An acceptor in a spherical valence band without spin–orbit coupling in an exchange field

The Luttinger parameters are γ₁ = 1 and γ₂ = γ₃ = 0.2. With spin-1 matrices J, in effective atomic units, H = 0.9p² − 0.6(p·J)² − 0.05J_z − 1/r. Enclose E, the lowest level with F_z = L_z + J_z = 1 and even parity, in the 3D continuum.

Bounds are rounded outwards (lower ones down, upper ones up). Gaps and percentages come from the printed numbers.

The bands' inverse masses are 0.6 and 1.8. At p = 0 the states J_z = 1, 0, −1 have energies −0.05, 0 and 0.05, so the lowest edge is E₀ = −0.05. The kinetic energy is ½p·Gp for a 9×9 matrix G, whose symmetric choice has eigenvalues 0 (×3), 1.2 (×5) and 3. The momenta commute, so 0.6iε_abc J_c can be added to G_ab for free, which makes them 0.6 (×8) and 4.2.

The kinetic energy is at least 0.3p², and the sector's lowest Coulomb level has n = 1, so E ≥ −1/(2·0.6·1²) − 0.05 ≥ −0.8834. From above, the trial function e^(−λr) with nℓ, m, spin = 1s, 0, 1 has ⟨H⟩ = 0.5λ² − λ − 0.05, and λ = 1 gives E ≤ −0.55.

To prove E ≥ ε, show that H − ε has no negative eigenvalue. For a share t of the kinetic energy, write H − ε = [t(p² + λ²)/2 − 1/r] + W. The bracket is diagonal in the Sturmians, which are Coulomb functions with the common exponent λ and ⟨1/r⟩ = 1. Its entries are tλn − 1, with n = radial nodes + ℓ + 1, so only the first few are negative. W is a sum of squares ‖Xψ‖². Projecting each Xψ on a few Sturmians can only lower it, and leaves a finite matrix (Bazley–Fox).

Take t = 0.59, λ = 1.5 and ε = −0.7138, so that W = ½p·(G − 0.59)p + diag(0.00005, 0.05005, 0.10005). Drop the last term, which is positive. Let c₁ to c₁₀ be ψ's coefficients on (nℓ, m, spin) = (1s, 0, 1), (2s, 0, 1), (3s, 0, 1), (3d, 2, −1), (3d, 1, 0), (3d, 0, 1), (4s, 0, 1), (4d, 2, −1), (4d, 1, 0), (4d, 0, 1). The bracket is nonnegative on all others, and on these it gives
  −0.115c₁² + 0.77c₂² + 1.655c₃² + 1.655c₄² + 1.655c₅² + 1.655c₆² + 2.54c₇² + 2.54c₈² + 2.54c₉² + 2.54c₁₀².
Projected on n ≤ 3, the term in p·(G − t)p adds
  0.2768(c₁ + (√2/3)c₂ − (√3/3)c₃ + (80/41)c₄ − (40√2/41)c₅ + (40√6/123)c₆ − (1/3)c₇ + (40√6/123)c₈ − (40√3/123)c₉ + (40/123)c₁₀)²
  + 0.3075(c₂ − (√2/2)c₇ + (40√3/41)c₈ − (20√6/41)c₉ + (20√2/41)c₁₀)²
  + 0.03534(c₄ − 0.5270c₅ + 0.3043c₆ + (√6/6)c₈ − 0.2152c₉ + 0.1242c₁₀)²
  + 0.01235(c₅ − 0.1567c₆ + (√6/6)c₉ − 0.06399c₁₀)²
  + 0.009814(c₆ + (√6/6)c₁₀)²
  + 0.02945(c₈ − 0.5270c₉ + 0.3043c₁₀)²
  + 0.01030(c₉ − 0.1567c₁₀)²
  + 0.008179(c₁₀)².
The sum has the diagonal 0.162, 1.14, 1.75, 2.74, 2.20, 1.84, 2.72, 3.63, 3.09, 2.73. Eliminating c₁₀ down to c₁ gives the pivots 2.73, 3.05, 3.39, 2.65, 1.83, 2.12, 2.38, 1.70, 0.970, 0.012. With no negative pivots, E ≥ −0.7138.

Now every square is projected on n ≤ N + 1 and ℓ ≤ max ℓ + 1. The upper bound is Rayleigh–Ritz's on n ≤ N, with its own λ, and both are checked in interval arithmetic.
N | max ℓ | functions | λ | t | lower | upper | gap/binding | seconds, given λ
1 | 0 | 1 | 1.5 | 0.58 | −0.711 | −0.55 | 0.26 | 0.1
2 | 1 | 2 | 1.4 | 0.598 | −0.694 | −0.55 | 0.23 | 0.1
3 | 2 | 6 | 1.4 | 0.598 | −0.6853 | −0.6708 | 0.023 | 0.2
5 | 4 | 17 | 1.4 | 0.59 | −0.6813 | −0.6772 | 0.0065 | 0.2
7 | 5 | 31 | 1.4 | 0.59 | −0.6799 | −0.67817 | 0.0028 | 0.2
10 | 6 | 64 | 1.4 | 0.59 | −0.67910 | −0.67844 | 0.0011 | 0.2
14 | 7 | 104 | 1.4 | 0.59 | −0.67879 | −0.678533 | 4.1e-4 | 0.2
20 | 8 | 200 | 1.4 | 0.59 | −0.678646 | −0.678553 | 1.5e-4 | 0.4
28 | 10 | 358 | 1.4 | 0.59 | −0.678593 | −0.678556 | 5.9e-5 | 0.8
40 | 13 | 634 | 1.4 | 0.59 | −0.678571 | −0.678557 | 2.2e-5 | 2
The binding energy obeys 0.628557 ≤ E₀ − E ≤ 0.628571, and relative gaps use its lower end. The earlier lower bounds fall short of the best upper one by 33% (heaviest mass) and 5.6% (the worked projection).

Keeping only the lowest angular momenta, at N = 20 and the same λ, with t searched afresh:
max ℓ | its weight in ψ at N = 40 (uncertified) | lower | upper
0 | 0.9275 | −0.689 | −0.54
2 | 0.0724 | −0.678646 | −0.678553
4 | 1.1e-8 | −0.678646 | −0.678553
6 | <1e-12 | −0.678646 | −0.678553

The best Ritz function's moments (uncertified), with the first trial's in brackets, are ⟨1/r⟩ ≈ 1.27 (1.00), ⟨r⟩ ≈ 1.22 (1.50), ⟨p²⟩ ≈ 1.85 (1.00), ⟨J_z⟩ ≈ 0.896 (1.00) and ⟨J_z²⟩ ≈ 0.977 (1.00).

Other levels, bounded the same way:
sector | level | lower | upper | level − E ≥ | ≤
F_z = 0, even | 1 | −0.63433 | −0.63429 | 0.04422 | 0.04429
F_z = 1, odd | 1 | −0.24148 | −0.24146 | 0.43707 | 0.43712
F_z = 0, odd | 1 | −0.22487 | −0.22486 | 0.45368 | 0.45372

The sector's lowest level of H + gJ_z is concave in g, and its slope is the mean ⟨J_z⟩. So the chords between lower bounds at ±g and E ≤ −0.678557 enclose that mean.
g | lower at g | lower at −g | mean ≥ | ≤
0.01 | −0.669629 | −0.687539 | 0.8928 | 0.8982
0.002 | −0.676780 | −0.680362 | 0.888 | 0.903
0.0002 | −0.678392 | −0.678750 | 0.82 | 0.97